Closed-walk bounds for the Γ-matrix Kitaev model on a bond-depleted square lattice, K = (2, 3, 1, 3)

Spins 3/2, each with five anticommuting Hermitian matrices Γ that square to 1, sit on an infinite square lattice with 2/9 of its bonds removed. Its 2D cell has nine sites (A, B1 to B4, C1 to C4), and C4(0,1) is C4 shifted by (0,1) cells. Each cell's 14 bonds form four symmetry classes:
class 1, K₁ = 2: B1–B2, B1–B4, B2–B3, B3–B4 (making squares)
class 2, K₂ = 3: C1–C4, C2–C3 (making dimers)
class 3, K₃ = 1: B1–C4(0,1), B2–C3, B3–C1, B4–C2(−1,0) (making dimers)
class 4, K₄ = 3: A–C1, A–C2, A–C3(0,−1), A–C4(1,0) (making four-arm stars)
A site uses a different Γ for each of its bonds in H = Σ K ΓᵢΓⱼ. Bound the ground-state energy per site, e, without assuming a flux sector.

Bounds are rounded outwards (lower ones down, upper ones up), and any percentage after “over” down. Gaps come from the printed bounds.

Kitaev's mapping turns H into free Majorana fermions with conserved bond signs uᵢⱼ = −uⱼᵢ = ±1. For the best signs, e = −⟨|ε|⟩/2, averaged over the eigenvalues ε of Mᵢⱼ = iKuᵢⱼ. Row sums show |ε| ≤ 12. The moments μₙ = ⟨εⁿ⟩ count closed walks, and odd loops cancel against their reverses. Let w₁, w₂, w₃ be the mean product of iu around these loops, from −1 (π flux) to 1:
w₁: B1–B2–B3–B4, one square a cell
w₂: A–C1–B3–B2–C3–C2, four hexagons a cell
w₃: A–C1–B3–B4–B1–B2–C3–C2, four octagons a cell
With ΣK² = 36 at A, 9 at B1 and 19 at C1,
  μ₂ = 148/9
  μ₄ = 5020/9 + (128/9)w₁
  μ₆ = 219724/9 + (1280/3)w₁ + 288w₂
  μ₈ = 10595900/9 + (34304/3)w₁ + 29952w₂ + 1536w₃

Cauchy–Schwarz gives e ≥ −√μ₂/2 ≥ −2.0276. An even polynomial that touches t = |ε| from above at 3 and 7 uses more:
  53361 + 9223t² − 137t⁴ + t⁶ − 42000t = (t − 3)²(t − 7)²(121 + 20t + t²) ≥ 0.
Averaging gives 42000⟨|ε|⟩ ≤ 459079/3 − (13696/9)w₁ + 288w₂, which is at most 1393525/9, at w₁ = −1 and w₂ = 1. So e ≥ −7963/4320 > −1.8433.

For a trial sector, take u = 1 along each bond as listed, but −1 on C2–C3, B1–C4(0,1) and B2(0,1)–C3(0,1), repeated by (1,1) and (1,−1). Then w₁ = −1, w₂ = 1 and w₃ = −1, and this sector has μ₄ = 4892/9 and μ₆ = 218476/9. Hölder's inequality gives e ≤ −√(μ₂³/μ₄)/2 ≤ −1.4301, and polynomials under |ε| of degree 8, 12, 16 and 60 give −1.7310, −1.7818, −1.7942 and −1.8113. An uncertified band sum is −1.8118.

Any even polynomial above |ε| on [0, 12] bounds e from below once every loop is given its worst flux. A linear program picks one of each degree, and Sturm's theorem checks it. The last two columns describe the uncertified optimum, and like the gap they use the loop relations.
degree | loop types | e ≥ | with loop relations | relative gap to −1.8113 | touches at t | w₁, w₂, w₃
2 | 0 | −2.0276 | −2.0276 | 12% | 4.1 | –
4 | 1 | −1.9589 | −1.9589 | 8.1% | 3.8, 12.0 | −1
6 | 2 | −1.8421 | −1.8421 | 1.7% | 2.8, 6.9 | −1, 1
8 | 3 | −1.8388 | −1.8388 | 1.5% | 2.8, 6.9, 12.0 | −1, 1, −1
10 | 7 | −1.8276 | −1.8269 | 0.86% | 2.5, 4.9, 7.3 | −1, 1, −1
12 | 17 | −1.8266 | −1.8258 | 0.80% | 2.5, 4.7, 7.2, 12.0 | −1, 1, −1
14 | 47 | −1.8208 | −1.8176 | 0.35% | 1.8, 3.3, 6.2, 7.4 | −1, 1, −1
16 | 124 | −1.8206 | −1.8172 | 0.33% | 1.7, 3.2, 6.2, 7.4 | −1, 1, −1
The 6006 loop relations at degree 16 are among the linear inequalities that follow when two loops' signs fix that of a third.

The best lower bound is the table's entry for degree 16 with loop relations, from a separate polynomial that isn't printed. So −1.8172 ≤ e ≤ −1.8113. At degree 16 with the loop relations, w₁ ≥ −0.87 would force e ≥ −1.8108, so over 93% of those squares have π flux; and w₂ ≤ 0.32 would force e ≥ −1.8112, so over 66% of those hexagons have zero flux; and w₃ ≥ −0.32 would force e ≥ −1.8112, so over 66% of those octagons have π flux.